IMS localization for one electron and a row of nuclei

(a) One electron has H = −∇² − Σ2Zᵢ/rᵢ in Rydberg units, with fixed charges Z = (1, 1, 3) on a line at x = (0, 4, 10). Enclose its lowest energy E₀, without the nuclei's repulsion.
(b) As in (a), with x = (0, 6, 15).
(c) As in (a), with x = (0, 16, 40).

Bounds are rounded outwards (lower ones down, upper ones up), and each ramp's cost is rounded up. Percentage gaps come from the rounded numbers as printed.

(a) Sharing the kinetic energy in proportion to the charges gives the united atom's energy. The united atom gives E₀ ≥ −(1 + 1 + 3)² = −25. To use the distances, write H = ΣJHJ − Σ|∇J|² for cut-offs J on overlapping slabs, with ΣJ² = 1. A cosine ramp of width w costs π²/(4w²) < 5/(2w²), and a slab pays for its narrower ramp. With the kinetic energy a slab's own nucleus gives at least −Z², and each other one at least −2Z over its distance from the slab.

With the ramps on [2, 3] and [7, 9], the slabs give
  around x = 0: −1 − 2 − 6/7 − 5/2 = −89/14 > −6.36
  around x = 4: −1 − 1 − 6 − 5/2 = −21/2 = −10.5
  around x = 10: −9 − 2/7 − 2/3 − 5/8 = −1777/168 > −10.58
and E₀ is at least the least of these.

The 1s state of charge Z has ⟨1/r⟩ = 1/R − (1/R + Z)e^(−2ZR) about a point at distance R. The 1s state at x = 10 gives E₀ ≤ −9 − 1/5 + 31e^(−60)/5 − 1/3 + 19e^(−36)/3 < −9.53.

So −10.58 ≤ E₀ ≤ −9.53, a gap of 11% of the upper bound's size.

(b) The united atom gives E₀ ≥ −(1 + 1 + 3)² = −25.

With the ramps on [3, 5] and [10, 14], the slabs give
  around x = 0: −1 − 2 − 3/5 − 5/8 = −169/40 > −4.23
  around x = 6: −1 − 2/3 − 6 − 5/8 = −199/24 > −8.30
  around x = 15: −9 − 1/5 − 1/2 − 5/32 = −1577/160 > −9.86
and E₀ is at least the least of these.

The 1s state at x = 15 gives E₀ ≤ −9 − 2/15 + 92e^(−90)/15 − 2/9 + 56e^(−54)/9 < −9.35.

So −9.86 ≤ E₀ ≤ −9.35, a gap of 5.5% of the upper bound's size.

(c) The united atom gives E₀ ≥ −(1 + 1 + 3)² = −25.

With the ramps on [10, 15] and [31, 39], the slabs give
  around x = 0: −1 − 2 − 6/25 − 1/10 = −167/50 = −3.34
  around x = 16: −1 − 1/5 − 6 − 1/10 = −73/10 = −7.3
  around x = 40: −9 − 2/31 − 2/15 − 5/128 > −9.237
and E₀ is at least the least of these.

The 1s state at x = 40 gives E₀ ≤ −9 − 1/20 + 121e^(−240)/20 − 1/12 + 73e^(−144)/12 < −9.133.

So −9.237 ≤ E₀ ≤ −9.133, a gap of 1.1% of the upper bound's size.